Spin conditions in density-matrix bounds: NCl⁻, (7e, 5o)

The bond length is set to 1.80 Å. H is the Coulomb Hamiltonian of 7 electrons in the 5 natural orbitals of a ²B₂ CASSCF/cc-pVDZ solution, with 9 inner orbitals (6 a₁, 2 b₁, 1 b₂) kept full. This finite model is defined by its integrals in double precision, and its lower bounds say nothing about the continuum.

Orbitals (C2v labels; main atomic weights):
1 (b₂): Cl 3pπ
2 (b₁): N 2pπ
3 (a₁): σ; Cl 3p 59%, N 2p 35%
4 (b₂): N 2pπ
5 (a₁): σ*; N 2p 61%, Cl 3p 28%

The determinant Φ with occupations |22210⟩ and unpaired spins up lies at −513.8286 hartree. E is H's lowest doublet eigenvalue, in millihartree (mEh) from there, and −E will be called the correlation energy. How much does each way of imposing the spin tighten the lower bound, and can the bounds order the doublet and the quartet of this H?

Energy bounds are rounded outwards (lower ones down, upper ones up). The gaps and percentages that follow come from the printed numbers, and are rounded up where marked ≤.

⟨H⟩ is linear in the one- and two-electron density matrices (the moments), so its minimum under conditions that every state obeys is a lower bound, here certified in interval arithmetic. The minimizing moments are called the optimum. With annihilators a, occupations n = a†a and their total N, ⟨B†B⟩ ≥ 0 for any linear combination B of monomials aa (D), a†a† (Q) or a†a (G). For aaa (T1) or a†aa (T2), the three-electron terms cancel in ⟨B†B + BB†⟩ ≥ 0. T2′ is ⟨B†B + CC†⟩ ≥ 0, where C is of type a†aa and B adds single annihilators to it.

Full CI (12 ²B₂ functions) gives a state Ψ with the leading weights |22210⟩ 0.9721, |22012⟩ 0.0197, |12121⟩ 0.0032, |20212⟩ 0.0024, |22111⟩ 0.0021, |12022⟩ 0.0004 and occupations 1.996, 1.995, 1.955, 1.004, 0.051. Ψ proves E ≤ −25.593 and is numerically exact, so a lower bound's gap to that is its own slack. The lowest quartet (⁴A₂, led by |21211⟩ 0.990, |21112⟩ 0.0040) is at most 84.576.

With only ⟨X(N − 7)⟩ = 0, for X = 1 or a†a, every spin is admitted. ⟨X(S_z − 1/2)⟩ = 0 admits every S ≥ 1/2. ⟨S²⟩ = 3/4 can also be put on spin-averaged moments. One can also fix ⟨S²⟩ together with any S_z of the doublet. In the top component, S_z = 1/2, which is Ψ's and has 4 ↑ and 3 ↓ electrons, ⟨S₋S₊⟩ = 3/4 − 1/2×3/2 = 0, so ⟨XS₊⟩ = 0 as well.

Lower bounds on E, with gaps over the correlation energy:
imposed | moments | DQG | DQG+T1 | DQG+T1+T2′ | seconds | ⟨S²⟩ at DQG
no spin | 70 | −27.526 (7.6%) | −26.731 (4.4%) | −25.644 (0.20%) | 0.05/0.07/0.2 | 0.74
S², averaged | 70 | −27.441 (7.2%) | −26.715 (4.4%) | −25.618 (0.098%) | 0.04/0.06/0.1 | 0.75
S_z = 1/2 alone | 153 | −25.720 (0.50%) | −25.657 (0.25%) | −25.594 (≤ 0.0040%) | 0.06/0.1/0.3 | 0.75
S², S_z = 1/2, S₊ | 153 | −25.690 (0.38%) | −25.653 (0.23%) | −25.594 (≤ 0.0040%) | 0.05/0.09/0.3 | 0.75

The top component closes 95% of the averaged DQG gap.

Even in the top component, the DQG optimum violates T1, for example on orbitals 2 [N 2pπ], 3 [σ] and 5 [σ*]. Take B₁ = a₃↓a₂↓a₂↑ and B₂ = a₅↓a₅↑a₃↓ (braces are anticommutators).
rounded mean of | Ψ | DQG
{B₁†, B₁} = n₂↑n₂↓n₃↓ + (1−n₂↑)(1−n₂↓)(1−n₃↓) = 1 − n₂↑ − n₂↓ − n₃↓ + n₂↑n₂↓ + n₂↑n₃↓ + n₂↓n₃↓ | 0.9744 | 0.9744
{B₂†, B₂} = n₃↓n₅↑n₅↓ + (1−n₃↓)(1−n₅↑)(1−n₅↓) | 0.0026 | 0.0021
{B₁†, B₂} = [n₃↓ + (1−n₃↓)]a†₂↑a†₂↓a₅↓a₅↑ = a†₂↑a†₂↓a₅↓a₅↑ | −0.0481 | −0.0496
In the last column the cross term's size exceeds the Cauchy–Schwarz limit √(0.9744×0.0021) = 0.0452. For B = B₁ + 16B₂, ⟨B†B + BB†⟩ = 0.9744 + 256×0.0021 − 32×0.0496 = −0.0752, against 0.1008 in Ψ. Alone, this 2×2 block gives E ≥ −25.680, closing 10% of the gap.

There too, the DQG optimum violates T2, for example on orbitals 2 [N 2pπ], 3 [σ], 4 [N 2pπ] and 5 [σ*]. Take B₁ = a†₅↑a₃↓a₂↓, B₂ = a†₄↑a₄↓a₂↓ and B₃ = a†₂↑a₅↓a₃↓, with {B₂†, B₃} = 0.
rounded mean of | Ψ | DQG
{B₁†, B₁} = n₂↓n₃↓(1−n₅↑) + (1−n₂↓)(1−n₃↓)n₅↑ = n₅↑ + n₂↓n₃↓ − n₂↓n₅↑ − n₃↓n₅↑ | 0.9721 | 0.9720
{B₂†, B₂} = n₂↓(1−n₄↑)n₄↓ + (1−n₂↓)n₄↑(1−n₄↓) | 0.0037 | 0.0032
{B₃†, B₃} = (1−n₂↑)n₃↓n₅↓ + n₂↑(1−n₃↓)(1−n₅↓) | 0.0038 | 0.0032
{B₁†, B₂} = −[n₂↓ + (1−n₂↓)]a†₃↓a†₄↑a₅↑a₄↓ = −a†₃↓a†₄↑a₅↑a₄↓ | −0.0365 | −0.0354
{B₁†, B₃} = [n₃↓ + (1−n₃↓)]a†₂↑a†₂↓a₅↓a₅↑ = a†₂↑a†₂↓a₅↓a₅↑ | −0.0481 | −0.0496
For B = B₁ + 8B₂ + 11B₃, the last column gives ⟨B†B + BB†⟩ = 0.9720 + 64×0.0032 + 121×0.0032 − 16×0.0354 − 22×0.0496 = −0.0936, against 0.0265 in Ψ. Alone, this 3×3 block gives E ≥ −25.663, closing 28% of the gap.

With averaged moments, the DQG optimum violates T1, for example on orbitals 2 [N 2pπ], 3 [σ] and 5 [σ*]. Take B₁ = a₅↑a₂↓a₂↑ and B₂ = a₅↑a₃↓a₃↑.
rounded mean of | averaged Ψ | DQG
{B₁†, B₁} = n₂↑n₂↓n₅↑ + (1−n₂↑)(1−n₂↓)(1−n₅↑) = 1 − n₂↑ − n₂↓ − n₅↑ + n₂↑n₂↓ + n₂↑n₅↑ + n₂↓n₅↑ | 0.0229 | 0.0228
{B₂†, B₂} = n₃↑n₃↓n₅↑ + (1−n₃↑)(1−n₃↓)(1−n₅↑) | 0.0026 | 0.0011
{B₁†, B₂} = [n₅↑ + (1−n₅↑)]a†₂↑a†₂↓a₃↓a₃↑ = a†₂↑a†₂↓a₃↓a₃↑ | 0.0068 | 0.0101
In the last column the cross term's size exceeds the Cauchy–Schwarz limit √(0.0228×0.0011) = 0.0050. For B = B₁ − 2B₂, ⟨B†B + BB†⟩ = 0.0228 + 4×0.0011 − 4×0.0101 = −0.0132, against 0.0061 in the averaged Ψ.

The quartet is bounded with averaged moments and ⟨S²⟩ = 15/4. With the top component's bounds and the two trial energies, that encloses its height above the doublet.
conditions | quartet ≥ | at least | at most
DQG | 84.575 | 84.575 − (−25.593) = 110.168 | 84.576 − (−25.690) = 110.266
DQG+T1 | 84.575 | 84.575 − (−25.593) = 110.168 | 84.576 − (−25.653) = 110.229
DQG+T1+T2′ | 84.575 | 84.575 − (−25.593) = 110.168 | 84.576 − (−25.594) = 110.170
DQG proves that the doublet is the lower of the two in these orbitals, and the last rung pins the splitting to a width of 0.002, or 0.0018% of the trial energies' difference.